Partition function of an Ising antiferromagnet on a random cubic graph

Spins σ = ±1 on sites a to j have H = −ΣJσσ′ over 15 bonds.
J = −1: af, ah, aj, bc, bh, bj, cg, ci, de, df, dg, eh, ej, fi, gi
Bound ln Z at kT = 2.

Bounds are rounded outwards (lower ones down, upper ones up), and the gaps between them come from the printed numbers.

As a trial state, keep only the tree aj, bc, bh, bj, de, dg, eh, fi, gi. Correlations multiply along it, with t = tanh(1/2) = 0.4621, so the other bonds' J⟨σσ⟩ are: af via jbhedgi, −t⁸; ah via jb, t³; cg via bhed, t⁵; ci via bhedg, −t⁶; df via gi, t³; ej via hb, t³. Gibbs–Bogoliubov adds (3t³ + t⁵ − t⁶ − t⁸)/T to 10 ln 2 + 9 ln cosh(1/2), so ln Z ≥ 8.165. Retuning the tree's correlations gives 8.279, with bh moving most, to −0.76.

If a random tree contains each bond with probability ρ, then H is the mean of tree models with couplings J/ρ, and convexity bounds ln Z from above. With the two trees
aj, bh, ci, de, df, eh, ej, fi, gi
af, ah, bc, bh, bj, cg, dg, eh, fi
equally likely, ln Z ≤ 10 ln 2 + 6 ln cosh(1) + 3 ln cosh(1/2) ≤ 9.895. Over all 1,599 spanning trees, ρ is the effective resistance: it runs from 22/41 on gi to 9/13 on bc. The unrounded values give 9.759.

Any n sites can hold Σρ ≤ n − 1, and within that limit the best ρ evens out |J|/ρ. The densest part is the whole graph, with Σ|J| = 15 for nine tree bonds. So ln Z ≤ 10 ln 2 + 9 ln cosh(5/6) ≤ 9.751, whatever the signs.

Splitting Z by the relative signs of some spins merges them into one, which feels the sum of their fields. Each line bounds one branch's ln Z with its own best ρ, after any constant ΣJσσ′/T among the merged spins.
c = g: field −b − d − 2i; −1/2 + 9 ln 2 + ln cosh(1) + 7 ln cosh(6/7) ≤ 8.4793
c = −g: field −b + d; 1/2 + 9 ln 2 + 7 ln cosh(11/14) + ln cosh(1/2) ≤ 8.8278
c = g = f: field −a − b − 2d − 3i; −1/2 + 8 ln 2 + ln cosh(3/2) + ln cosh(1) + 5 ln cosh(9/10) ≤ 8.1336
c = g = −f: field a − b − i; −1/2 + 8 ln 2 + 5 ln cosh(4/5) + 2 ln cosh(1/2) ≤ 6.7392
c = −g = f: field −a − b − i; 1/2 + 8 ln 2 + 5 ln cosh(4/5) + 2 ln cosh(1/2) ≤ 7.7392
c = −g = −f: field a − b + 2d + i; 1/2 + 8 ln 2 + ln cosh(1) + 5 ln cosh(9/10) + ln cosh(1/2) ≤ 8.3983
c = g = f = h: field −2a − 2b − 2d − e − 3i; −1/2 + 7 ln 2 + ln cosh(3/2) + 5 ln cosh(11/10) ≤ 7.7672
c = g = f = −h: field −2d + e − 3i; −1/2 + 7 ln 2 + ln cosh(3/2) + 2 ln cosh(1) + 3 ln cosh(1/2) ≤ 6.4354
c = g = −f = h: field −2b − e − i; −1/2 + 7 ln 2 + ln cosh(1) + 2 ln cosh(3/4) + 3 ln cosh(1/2) ≤ 5.6627
c = g = −f = −h: field 2a + e − i; −1/2 + 7 ln 2 + ln cosh(1) + 2 ln cosh(3/4) + 3 ln cosh(1/2) ≤ 5.6627
c = −g = f = h: field −2a − 2b − e − i; 1/2 + 7 ln 2 + 4 ln cosh(1) + 2 ln cosh(1/2) ≤ 7.3274
c = −g = f = −h: field e − i; 1/2 + 7 ln 2 + 6 ln cosh(1/2) ≤ 6.0728
c = −g = −f = h: field −2b + 2d − e + i; 1/2 + 7 ln 2 + 4 ln cosh(1) + 2 ln cosh(1/2) ≤ 7.3274
c = −g = −f = −h: field 2a + 2d + e + i; 1/2 + 7 ln 2 + 4 ln cosh(1) + 2 ln cosh(1/2) ≤ 7.3274
The table sums Z over these branches and those of further splits, giving each its own retuned tree for the lower bound. The spins are picked greedily for the upper bound, in an untimed search. Gaps are relative to ln Z − 10 ln 2, which by enumeration is 1.816.
spins merged | ln Z ≥ | ln Z ≤ | gap | time
cg | 8.395 | 9.362 | 53% | 0.09 s
cgf | 8.502 | 9.305 | 44% | 0.1 s
cgfh | 8.684 | 9.055 | 20% | 0.2 s
cgfhd | 8.718 | 8.814 | 5.3% | 0.3 s
cgfhdj | 8.747 | 8.748 | 0.055% | 0.05 s

Of one ring of 3 bonds, that one is frustrated; of four rings of 4 bonds, none is frustrated. Enumeration gives the levels −11 (×6), −9 (×16), −7 (×32), −5 (×88), … and ln Z = 8.747. Bethe's choice ρ = 1 gives 8.733, which the bounds already show to be too low. At other temperatures, without branching, ln Z is bounded as follows.
T | tree ≥ | exact | reweighted ≤
8 | 7.00 | 7.05 | 7.13
4 | 7.22 | 7.39 | 7.70
1 | 12.67 | 13.20 | 16.01
1/2 | 23.40 | 23.84 | 30.71